Ising model on the rectangular lattice, with J₁, J₂, J₃, W and h

The infinite rectangular lattice consists of the integer points (x, y), with metric R² = x² + 2y². Each site has a spin σ = ±1, and H = Σ J σᵢσⱼ + Σ W σᵢσⱼσₖ − Σ h σᵢ, counting each pair once, with couplings labelled by symmetry class. W acts on every image of the right triangle (0,0), (1,0), (0,1) (4 per site).

class | R² | example | pairs per site
1 | 1 | (0,0) to (1,0) | 1
2 | 2 | (0,0) to (0,1) | 1
3 | 3 | (0,0) to (1,1) | 2

Bound the ground-state energy per site, E₀, for (J₁, J₂, J₃, W, h) = (−3, 2, 1, 1, 1), (3, 1, 1, −1, 10), (5, 1, 2, 1, 3), (4, 3, 2, 1, 7) and (6, 4, 1, −2, 3).

With spatial averages M = ⟨σ⟩, C = ⟨σᵢσⱼ⟩ and T = ⟨σᵢσⱼσₖ⟩, the energy per site is E = J₁C₁ + J₂C₂ + 2J₃C₃ + 4WT − hM. An inequality that holds in every state of a small cluster can be averaged over all the cluster's symmetry images. That makes it a linear constraint on these moments in any configuration, periodic or not. Below, a, b, c, … are the values on a cluster's sites, in order, and brackets give the classes of their pairs. Each step adds a constraint that the last optimum violates, and minimizes E again. The steps were picked from a wider search, with the final certificate known.

For (−3, 2, 1, 1, 1), E = −M − 3C₁ + 2C₂ + 2C₃ + 4T. Term by term, E ≥ −12 at the moments (M, C₁, C₂, C₃, T) = (1, 1, −1, −1, −1).
On the pair a (0,0), b (0,1) [in class 2], L₁ = ⟨(1−a)(1−b)⟩ = 1 − 2M + C₂ ≥ 0. It was −2 at the last optimum; now linear programming gives E ≥ −11 at (0, 1, −1, −1, −1).
On the right triangle a (0,0), b (1,0), c (0,1) [ab in class 1; ac in 2; bc in 3; abc in T], L₂ = ⟨(1+a)(1−b)(1−c)⟩ = 1 − M − C₁ − C₂ + C₃ + T ≥ 0. It was −1; now E ≥ −10 at (−1, 1, −1, −1, −1).
On the sites of L₁, L₃ = ⟨(1+a)(1+b)⟩ = 1 + 2M + C₂ ≥ 0. It was −2; now E ≥ −9 at (0, 1, −1, 0, −1).
On the sites of L₂, L₄ = ⟨(1−a)(1+b)(1−c)⟩ = 1 − M − C₁ + C₂ − C₃ + T ≥ 0. It was −2; now E ≥ −8 at (0, 0, −1, −1, −1).
On (0,0), (1,0), (0,1) [ab in 1; ac in 2; bc in 3], ⟨(a+b+c)²⟩ = 3 + 2C₁ + 2C₂ + 2C₃ ≥ 1, as the sum is odd, so L₅ = 1 + C₁ + C₂ + C₃ ≥ 0. It was −1; now E ≥ −7 at (0, 1, −1, −1, 0).
The certificate is E + 7 = (5/2)L₂ + (3/2)L₃ + (3/2)L₄ + L₅ + (1/2)(1 + C₂), in which no term is negative. From above, a search of periodic cells suggests σ = −1 only where y ≡ 0 mod 2 (2-site cell). Per cell 0 of 2, 2 of 2 and 4 of 4 pairs are antiparallel, which matches the optimum, so E₀ = −7.
Relative to the ordering energy (a uniformly random configuration’s energy minus this one’s), 7, the gap went 71%, 57%, 43%, 29%, 14%, 0, and dropping one constraint reopens it to 33% (L₂), 43% (L₃), 29% (L₄) or 14% (L₅). For general couplings the multipliers are (2J₃ − J₁)/2 on L₂, (4W − h)/2 on L₃, (J₁ − 2J₃ + 8W)/2 on L₄, J₁ + 4W on L₅ and (2J₂ + 4J₃ + h − 4J₁ − 20W)/2 on (1 + C₂). Varying W alone, the proof holds for 3/4 ≤ W ≤ 21/20.

For (3, 1, 1, −1, 10), E = −10M + 3C₁ + C₂ + 2C₃ − 4T. With L₁ to L₅, E ≥ −18 at (1, −1, 1, −1, 1).
On (0,0), (1,0) [in class 1], L₆ = ⟨(1−a)(1−b)⟩ = 1 − 2M + C₁ ≥ 0. It was −2; now E ≥ −56/5 at (3/5, 1/5, 1/5, −1, 1).
On (0,0), (1,1) [in class 3], L₇ = ⟨(1−a)(1−b)⟩ = 1 − 2M + C₃ ≥ 0. It was −6/5; now E ≥ −28/3 at (1/3, −1/3, −1/3, −1/3, 1).
On the sites of L₂, L₈ = ⟨(1−a)(1−b)(1−c)⟩ = 1 − 3M + C₁ + C₂ + C₃ − T ≥ 0. It was −2; now E ≥ −8 at (1, 1, 1, 1, 1).
The certificate is E + 8 = 3L₈ + (1 − M) + 2(1 − C₂) + (1 − C₃) + (1 − T). Take σ = +1 everywhere. Per cell 0 of 1, 0 of 1 and 0 of 2 pairs are antiparallel, which matches the optimum, so E₀ = −8.
Relative to the ordering energy, 8, the gap went 125%, 40%, 17%, 0, and dropping one constraint reopens it to 17% (L₈). As C₁ = 1 + L₈ − 3(1 − M) + (1 − C₂) + (1 − C₃) − (1 − T), and C₁ ≤ 1 always, any configuration within ε of E₀ has 1 − 3ε ≤ C₁ ≤ 1.

For (5, 1, 2, 1, 3), E = −3M + 5C₁ + C₂ + 4C₃ + 4T. With L₁ to L₈, E ≥ −21/2 at (0, −1, 1/2, −1/2, −1).
On the sites of L₂, L₉ = ⟨(1−a)(1−b)(1+c)⟩ = 1 − M + C₁ − C₂ − C₃ + T ≥ 0. It was −1; now E ≥ −9 at (−1, −1, 1, −1, −1).
On the sites of L₂, L₁₀ = ⟨(1+a)(1+b)(1+c)⟩ = 1 + 3M + C₁ + C₂ + C₃ + T ≥ 0. It was −4; now E ≥ −25/3 at (1/3, −1/3, −1/3, −1/3, −1).
On the rectangle a (0,0), b (1,0), c (0,1), d (1,1) [ab, cd in 1; ac, bd in 2; ad, bc in 3], ⟨(a+b+c+d−1)²⟩ = 5 − 8M + 4C₁ + 4C₂ + 4C₃ ≥ 1, so L₁₁ = 1 − 2M + C₁ + C₂ + C₃ ≥ 0. It was −2/3; now E ≥ −8 at (0, −1, 1, −1, 0).
The certificate is E + 8 = (3/2)L₂ + (9/8)L₉ + (11/8)L₁₀ + (9/4)L₁₁ + (7/4)(1 + C₁). Take σ = −1 only where x ≡ 0 mod 2 (2-site cell). Per cell 2 of 2, 0 of 2 and 4 of 4 pairs are antiparallel, which matches the optimum, so E₀ = −8.
Relative to the ordering energy, 8, the gap went 31%, 13%, 4.2%, 0, and dropping one constraint reopens it to 2.5% (L₉), 13% (L₁₀) or 4.2% (L₁₁). Dropping just L₂ costs nothing. For general couplings the multipliers are (2J₃ − J₂)/2 on L₂, (2J₂ − 8J₃ + 20W + h)/8 on L₉, (2J₂ + 12W − h)/8 on L₁₀, (2J₂ + 4W + h)/4 on L₁₁ and (4J₁ − 6J₂ + 8J₃ − 20W − h)/4 on (1 + C₁). Varying h alone, the proof holds for −6 ≤ h ≤ 10.

For (4, 3, 2, 1, 7), E = −7M + 4C₁ + 3C₂ + 4C₃ + 4T. With L₁ to L₁₁, E ≥ −38/5 at (1/5, −1/5, −1/5, −1/5, −1).
On the rectangle a (0,0), b (1,0), c (0,1), d (1,1), add these lines, whose means follow the arrows:
  a + b + c + d → 4M
  2(ab + cd) → 4C₁
  2(ac + bd) → 4C₂
  2(ad + bc) → 4C₃
  3(abc + abd + acd + bcd) → 12T
Over 2⁴ states the least sum is −4, so L₁₂ = 1 + M + C₁ + C₂ + C₃ + 3T ≥ 0. It was −12/5; now E ≥ −11/2 at (1/2, 0, 0, 0, −1/2).
The certificate is E + 11/2 = (5/8)L₂ + (1/8)L₄ + (5/8)L₉ + (13/4)L₁₁ + (7/8)L₁₂. Take σ = −1 only where 2x + y ≡ 0 mod 4 (4-site cell). Per cell 2 of 4, 2 of 4 and 4 of 8 pairs are antiparallel, which matches the optimum, so E₀ = −11/2.
Relative to the ordering energy, 11/2, the gap went 38%, 0, and dropping one constraint reopens it to 38% (L₁₂). Dropping just L₂, L₄, L₉ or L₁₁ costs nothing. The simpler choice of σ = −1 only where x ≡ 0 mod 2 (2-site cell) has moments (0, −1, 1, −1, 0), so the certificate's nonzero term is L₄ = 4, and it lies (1/8)·4 = 1/2 above the lower bound.

For (6, 4, 1, −2, 3), E = −3M + 6C₁ + 4C₂ + 2C₃ − 8T. With L₁ to L₁₂, E ≥ −69/5 at (−1/5, −1, −3/5, 1, 1).
On the sites of L₂, L₁₃ = ⟨(1+a)(1+b)(1−c)⟩ = 1 + M + C₁ − C₂ − C₃ − T ≥ 0. It was −8/5; now E ≥ −11 at (−1/3, −1/3, −1/3, −1/3, 1).
On the sites of L₁₁, ⟨(a+b+c+d+1)²⟩ = 5 + 8M + 4C₁ + 4C₂ + 4C₃ ≥ 1, so L₁₄ = 1 + 2M + C₁ + C₂ + C₃ ≥ 0. It was −2/3; now E ≥ −53/5 at (−1/5, −1/5, −3/5, 1/5, 1).
On the sites of L₂, L₁₅ = ⟨(1+a)(1−b)(1+c)⟩ = 1 + M − C₁ + C₂ − C₃ − T ≥ 0. It was −4/5; now E ≥ −49/5 at (−1/5, −1/5, −1/5, −1/5, 1).
On the sites of L₁₂, add:
  −(a + b + c + d) → −4M
  2(ab + cd) → 4C₁
  2(ac + bd) → 4C₂
  2(ad + bc) → 4C₃
  −3(abc + abd + acd + bcd) → −12T
Over 2⁴ states the least sum is −4, so L₁₆ = 1 − M + C₁ + C₂ + C₃ − 3T ≥ 0. It was −12/5; now E ≥ −8 at (0, −1, −1, 1, 0).
The certificate is E + 8 = (3/4)L₈ + (5/6)L₁₄ + (29/12)L₁₆ + 2(1 + C₁) + 2(1 − C₃). Take σ = −1 only where x + y ≡ 0 mod 2 (2-site cell). Per cell 2 of 2, 2 of 2 and 0 of 4 pairs are antiparallel, which matches the optimum, so E₀ = −8.
Relative to the ordering energy, 8, the gap went 73%, 38%, 33%, 23%, 0, and dropping one constraint reopens it to 23% (L₁₆). Dropping just L₈ or L₁₄ costs nothing. As C₂ = −1 + (1/2)L₈ + (2/3)L₁₄ − (1/6)L₁₆ − (1 + C₁) + (1 − C₃), and C₂ ≥ −1 always, any configuration within ε of E₀ has −1 ≤ C₂ ≤ −1 + (4/5)ε.

The searches whose results were kept took 0.1 s, with candidate clusters and inequalities already listed.